The saturation field of the spin-(½, 1, ½) Heisenberg diamond chain

Each cell n ∈ ℤ has spins aₙ, bₙ and cₙ of lengths ½, 1 and ½ (ħ = 1), and

H = H₀ − h Sᶻ_total, with H₀ = Σₙ [−aₙ·bₙ − aₙ·cₙ − bₙ·aₙ₊₁ − cₙ·aₙ₊₁ + bₙ·cₙ].

Bracket h_sat, the least h at which the polarized state is a ground state.

Upper bounds are rounded up, after adding a tiny safety margin.

The polarized state has ⟨H₀⟩ = −2 × 1/2 − 2 × 1/4 + 1/2 = −1 per cell. A magnon (one spin lowered by a step) of momentum k costs an eigenvalue of h + T, where the Hermitian matrix T has

T_aa = 3, T_bb = 0.5, T_cc = 0, T_ab = −0.5√2 (1 + e^(−ik)), T_ac = −0.5 (1 + e^(−ik)), T_bc = 0.5√2.

With u = cos k, det(h + T) = (h − 0.5)(h² + 4h − 1.5u + 1.5). The largest root in h is the same at every k (a flat band). Below it a magnon lowers the energy, so h_sat ≥ h₁ = 0.5.

For each spin let ν = s − Sᶻ and β = S⁺/√(2s). Then, summing the quadratic form over sites, H = const + β†(h + T)β + V, with

V = Σₙ [−ν(aₙ)ν(bₙ) − ν(aₙ)ν(cₙ) − ν(bₙ)ν(aₙ₊₁) − ν(cₙ)ν(aₙ₊₁) + ν(bₙ)ν(cₙ) + (h + 0.5) ν(bₙ)(ν(bₙ) − 1)/2].

Magnons attract through ν(aₙ)ν(bₙ), ν(aₙ)ν(cₙ), ν(bₙ)ν(aₙ₊₁) and ν(cₙ)ν(aₙ₊₁), so h₁ might not suffice.

From above, H is the sum of the translates of

K = −a₁·b₁ − a₁·c₁ − b₁·a₂ − c₁·a₂ + b₁·c₁ − h[(1/2) (aᶻ₁ + aᶻ₂) + bᶻ₁ + cᶻ₁],

whose polarized state lies below all its states with 1, 2, 3 and 4 magnons beyond h ≈ 0.50000, 0.302, 0.215 and 0.167 respectively (no larger number needs more than the highest of these), so h_sat ≤ 0.50001.

So 0.5 ≤ h_sat ≤ 0.50001, which is within 0.00001 of h₁.

With coupling g on bₙ·cₙ, the cluster a₁…c₂ confirms each h₁ as h_sat to 0.00001:

g | h₁ | reached at
1.5 | 1.25 | every k
2 | 2 | every k
3 | 3.5 | every k